Local energies for a lattice exciton on a graph of six sites and eight bonds

The bonds ⟨ij⟩ are 1–2, 1–3, 2–3, 2–4, 3–5, 4–5, 4–6, 5–6. An electron hops with amplitude −t and a hole with −t′. They have energy U on the same site and V on bonded sites. Enclose the lowest eigenvalue E₀ for
  (a) t = 1; t′ = 3; U = −8; V = 0
  (b) t = 1; t′ = 3; U = −6; V = −1

Bounds are rounded outwards (lower ones down, upper ones up). Percentages come from the rounded numbers as printed.

(a) Let ψ depend on the particles' sites, in the order named. No off-diagonal element is positive, so by Perron–Frobenius some ground state is nonnegative and has every symmetry. Up to the site permutations (2 3)(4 5) and (1 6)(2 4)(3 5), the amplitudes (with their weights) are ψ₁ on [1,1] (2), ψ₂ on [1,2] (4), ψ₃ on [1,4] (4), ψ₄ on [1,6] (2), ψ₅ on [2,1] (4), ψ₆ on [2,2] (4), ψ₇ on [2,3] (4), ψ₈ on [2,4] (4), ψ₉ on [2,5] (4), ψ₁₀ on [2,6] (4). The weight w counts the configurations that share an amplitude. H is symmetric for the squared norm Σ wψ², and ⟨H⟩ = Σ wψ(Hψ)/Σ wψ². On the amplitudes, H acts as
  (Hψ)₁ = −8ψ₁ − 6ψ₂ − 2ψ₅
  (Hψ)₂ = −3ψ₁ − 3ψ₂ − 3ψ₃ − ψ₆ − ψ₇
  (Hψ)₃ = −3ψ₂ − 3ψ₃ − 3ψ₄ − ψ₈ − ψ₉
  (Hψ)₄ = −6ψ₃ − 2ψ₁₀
  (Hψ)₅ = −ψ₁ − ψ₅ − 3ψ₆ − 3ψ₇ − ψ₁₀
  (Hψ)₆ = −ψ₂ − 3ψ₅ − 8ψ₆ − 4ψ₇ − 4ψ₈
  (Hψ)₇ = −ψ₂ − 3ψ₅ − 4ψ₆ − 4ψ₉
  (Hψ)₈ = −ψ₃ − 4ψ₆ − 4ψ₉ − 3ψ₁₀
  (Hψ)₉ = −ψ₃ − 4ψ₇ − 4ψ₈ − 3ψ₁₀
  (Hψ)₁₀ = −ψ₄ − ψ₅ − 3ψ₈ − 3ψ₉ − ψ₁₀
The row sums are −16, −11, −11, −8, −9, −20, −12, −12, −12, −9, so E₀ ≥ −20 (Gershgorin).

For any positive ψ, the lowest level is a weighted average of the entry-by-entry ratios Hψ/ψ, as the overlap of ψ with that nonnegative ground state shows. So the least ratio is a lower bound (Barta), while ⟨H⟩ is an upper bound. ψ = (4, 3, 2, 2, 3, 6, 4, 3, 3, 2) gives Hψ = (−56, −37, −27, −16, −39, −88, −48, −44, −36, −25), with ratios of about −14, −12.33, −13.5, −8, −13, −14.67, −12, −14.67, −12, −12.5. The least gives E₀ ≥ −44/3 ≥ −14.6667, and ⟨H⟩ = (−448 − 444 − 216 − 64 − 468 − 2112 − 768 − 528 − 432 − 200)/(32 + 36 + 16 + 8 + 36 + 144 + 64 + 36 + 36 + 16) = −710/53 ≤ −13.3962.

ψ = (10, 7, 5, 3, 8, 19, 10, 9, 7, 5) gives Hψ = (−138, −95, −61, −40, −110, −259, −135, −124, −96, −64), with ratios of about −13.8, −13.57, −12.2, −13.33, −13.75, −13.63, −13.5, −13.78, −13.71, −12.8. The least gives E₀ ≥ −69/5 = −13.8, and ⟨H⟩ = (−2760 − 2660 − 1220 − 240 − 3520 − 19684 − 5400 − 4464 − 2688 − 1280)/(200 + 196 + 100 + 18 + 256 + 1444 + 400 + 324 + 196 + 100) ≤ −13.5794.

Hence −13.8 ≤ E₀ ≤ −13.5794, a gap of 4.0% of the trial energy's depth below the best unsymmetrized configuration (at −8). Numerically (uncertified) E₀ ≈ −13.5894, so the lower bound has 95% of the slack.

(b) Now
  (Hψ)₁ = −6ψ₁ − 6ψ₂ − 2ψ₅
  (Hψ)₂ = −3ψ₁ − 4ψ₂ − 3ψ₃ − ψ₆ − ψ₇
  (Hψ)₃ = −3ψ₂ − 3ψ₃ − 3ψ₄ − ψ₈ − ψ₉
  (Hψ)₄ = −6ψ₃ − 2ψ₁₀
  (Hψ)₅ = −ψ₁ − 2ψ₅ − 3ψ₆ − 3ψ₇ − ψ₁₀
  (Hψ)₆ = −ψ₂ − 3ψ₅ − 6ψ₆ − 4ψ₇ − 4ψ₈
  (Hψ)₇ = −ψ₂ − 3ψ₅ − 4ψ₆ − ψ₇ − 4ψ₉
  (Hψ)₈ = −ψ₃ − 4ψ₆ − ψ₈ − 4ψ₉ − 3ψ₁₀
  (Hψ)₉ = −ψ₃ − 4ψ₇ − 4ψ₈ − 3ψ₁₀
  (Hψ)₁₀ = −ψ₄ − ψ₅ − 3ψ₈ − 3ψ₉ − ψ₁₀
The row sums are −14, −12, −11, −8, −10, −18, −13, −13, −12, −9, so E₀ ≥ −18.

ψ = (3, 3, 2, 2, 3, 6, 4, 4, 3, 2) gives Hψ = (−42, −37, −28, −16, −41, −80, −52, −48, −40, −28), with ratios of about −14, −12.33, −14, −8, −13.67, −13.33, −13, −12, −13.33, −14. The least gives E₀ ≥ −14, and ⟨H⟩ = (−252 − 444 − 224 − 64 − 492 − 1920 − 832 − 768 − 480 − 224)/(18 + 36 + 16 + 8 + 36 + 144 + 64 + 64 + 36 + 16) = −950/73 ≤ −13.0136.

ψ = (11, 9, 6, 4, 10, 18, 12, 11, 9, 7) gives Hψ = (−140, −117, −77, −50, −128, −239, −159, −146, −119, −81), with ratios of about −12.73, −13, −12.83, −12.5, −12.8, −13.28, −13.25, −13.27, −13.22, −11.57. The least gives E₀ ≥ −239/18 ≥ −13.2778, and ⟨H⟩ = (−3080 − 4212 − 1848 − 400 − 5120 − 17208 − 7632 − 6424 − 4284 − 2268)/(242 + 324 + 144 + 32 + 400 + 1296 + 576 + 484 + 324 + 196) ≤ −13.0602.

Hence −13.2778 ≤ E₀ ≤ −13.0602, a gap of 3.1% of the trial energy's depth below the best unsymmetrized configuration (at −6). Numerically E₀ ≈ −13.0765, so the lower bound has 93% of the slack.